Bounds on the magnetization curve of the spin-1/2 Heisenberg antiferromagnet on the bond-decorated hexagonal close-packed lattice, J = (1/2, 1)

Spins 1/2 sit on the infinite hexagonal close-packed lattice with an extra site on every bond. Its 3D cell has 14 sites (A1, A2, B1 to B6, C1 to C6), and B3(0,1,0) is B3 shifted by (0,1,0) cells. Each cell's 24 bonds form two symmetry classes:
class 1, J₁ = 1/2: A1–B3, A1–B3(0,1,0), A1–B4, A1–B4(1,1,0), A1–B6, A1–B6(−1,0,0), A2–B1, A2–B1(−1,0,0), A2–B2, A2–B2(1,1,0), A2–B5, A2–B5(0,−1,0) (making sheets)
class 2, J₂ = 1: A1–C1, A1–C2, A1–C3, A1–C4, A1–C5, A1–C6(−1,0,0), A2–C1(0,−1,1), A2–C2, A2–C3(1,0,1), A2–C4(0,−1,0), A2–C5(0,0,1), A2–C6 (making a connected net)
H = Σ J Sᵢ·Sⱼ − h Σ Sᶻᵢ counts each bond once, with ħ = 1. Bound the ground-state energy per site e at every h ≥ 0, and the field h* at which all spins become polarized.

Decimal bounds and ranges are rounded outwards (lower ends down, upper ends up). Gaps and the trial energy's size come from the rounded bounds.

Let c₁, c₂ be the mean of ⟨S·S⟩ over each class, and m that of ⟨Sᶻ⟩, which by site letter is m = (1/7)m(A) + (3/7)m(B) + (3/7)m(C). Then e = (3/7)c₁ + (6/7)c₂ − hm. A piece with total spin T has Tᶻ ≤ T, so any rising line under its levels, plotted against T, is an operator inequality in Tᶻ. Averaged over the piece's symmetry copies, it holds for these means in any state. S₁, S₂, … are a piece's spins as listed, and a sum of spins shares its letter with its quantum number.

The bond A1–B3 has levels −3/4, 1/4 at T = 0, 1, so c₁ ≥ max[−3/4, m(A) + m(B) − 3/4].
The bond A1–C1 likewise gives c₂ ≥ max[−3/4, m(A) + m(C) − 3/4].
(a) On the four-arm star {A1, B3, C1, C2, C3}, K = S₂+S₃+S₄+S₅ and T = S₁+K give S₁·K = (1/2)T(T+1) − (1/2)K(K+1) − 3/8. Its lowest level for each T is −1, −3/2, 1 at T = 1/2, 3/2, 5/2, and Tᶻ averages to m(A) + m(B) + 3m(C). So
  c₁ + 3c₂ ≥ max[−3/2, (5/2)m(A) + (5/2)m(B) + (15/2)m(C) − 21/4].
(b) On the six-arm star {A1, B3, B4, B6, B3(0,1,0), B6(−1,0,0), B4(1,1,0)}, K = S₂+…+S₇ and T = S₁+K give S₁·K = (1/2)T(T+1) − (1/2)K(K+1) − 3/8. Its lowest level for each T is −1, −3/2, −2, 3/2 at T = 1/2, 3/2, 5/2, 7/2, and Tᶻ averages to m(A) + 6m(B). So
  6c₁ ≥ max[−2, (7/2)m(A) + 21m(B) − 43/4].
(c) The six-arm star {A1, C1, C2, C3, C4, C5, C6(−1,0,0)} has the levels of (b), and Tᶻ averages to m(A) + 6m(C). So
  6c₂ ≥ max[−2, (7/2)m(A) + 21m(C) − 43/4].

Minimizing e under these, with c₁ ≤ 1/4, c₂ ≤ 1/4, |m(A)| ≤ 1/2, |m(B)| ≤ 1/2 and |m(C)| ≤ 1/2, gives a broken line:
h | optimal c₁, c₂ | optimal m(A), m(B), m(C) | e ≥
0 to 7/2 | −1/3, −1/3 | −3/10, 7/15, 7/15 | −3/7 − (5/14)h
7/2 to 11/2 | −3/16, −1/3 | −1/4, 1/2, 11/24 | −41/112 − (3/8)h
above 11/2 | 1/4, 1/4 | 1/2, 1/2, 1/2 | 9/28 − (1/2)h
As e is concave in h, and its slope is at least −1/2, only the corners need proof, each by a positive combination of the inequalities:
  h = 0: e = (3/7)c₁ + (6/7)c₂ ≥ −1/7 − 2/7 = −3/7
  h = 7/2: e = (1/28)(12c₁ − 7m(A) − 42m(B)) + (3/7)c₂ + (1/28)(12c₂ − 7m(A) − 42m(C)) ≥ −43/56 − 1/7 − 43/56 = −47/28
  h = 11/2: e = (15/14)(−m(B)) + (3/28)(2c₁ + 6c₂ − 5m(A) − 5m(B) − 15m(C)) + (1/56)(12c₁ − 7m(A) − 42m(B)) + (1/56)(12c₂ − 7m(A) − 42m(C)) ≥ −15/28 − 9/8 − 43/112 − 43/112 = −17/7

Trial states give upper bounds. In the cone state the spins have azimuth 0° at A1, 0° at A2, 180° at B1, 180° at B2, 180° at B3, 180° at B4, 180° at B5, 180° at B6, 180° at C1, 180° at C2, 180° at C3, 180° at C4, 180° at C5, 180° at C6 in every cell, and one polar angle θ. So e ≤ −(9/28) sin²θ + (9/28) cos²θ − (1/2)h cos θ, which is least at cos θ = (7/18)h, up to 1.
State 1 has A1 and A2 down and the rest up: c₁ = −1/4, c₂ = −1/4 and m = 5/14, so e ≤ −9/28 − (5/14)h.
State 2 has all spins up: c₁ = 1/4, c₂ = 1/4 and m = 1/2, so e ≤ 9/28 − (1/2)h.

The pieces are added one at a time below. Gaps are relative to 0.321, the size of the trial energy at h = 0. The last column is what the inequalities allow once e is at most the trial energy, before that is rounded.
h | e ≥ from bonds | with (a) | with (b) | with (c) | e ≤ | gap | m over its saturated value
0 | −0.965 | −0.536 | −0.477 | −0.429 | −0.321 (state 1) | 34% | ≤ 0.77
1 | −1.322 | −0.893 | −0.834 | −0.786 | −0.678 (state 1) | 34% | 0.50 to 0.78
2 | −1.679 | −1.250 | −1.191 | −1.143 | −1.035 (state 1) | 34% | 0.60 to 0.80
3 | −2.036 | −1.608 | −1.548 | −1.500 | −1.392 (state 1) | 34% | 0.64 to 0.83
4 | −2.393 | −1.965 | −1.905 | −1.867 | −1.750 (state 1) | 36% | 0.66 to 0.91
5 | −2.750 | −2.322 | −2.262 | −2.242 | −2.178 (state 2) | 20% | 0.70 to 1.00

Above h = 11/2 the lower bound equals the polarized state's energy, so h* ≤ 11/2. The cone is lower than that state up to h = 18/7. Small tilts εu, with u = 9, 9, −1, −1, −1, −1, −1, −1, −2, −2, −2, −2, −2, −2 on A1, A2, B1, B2, B3, B4, B5, B6, C1, C2, C3, C4, C5, C6, do better. As Σ(uᵢ − uⱼ)² is 1200 and 1452 by class, they change a cell's energy by ε²/2 times hΣSᵢuᵢ² − ΣJSᵢSⱼ(uᵢ − uⱼ)² = 96h − 513, which is negative for h < 171/32. So 5.343 ≤ h* ≤ 5.500.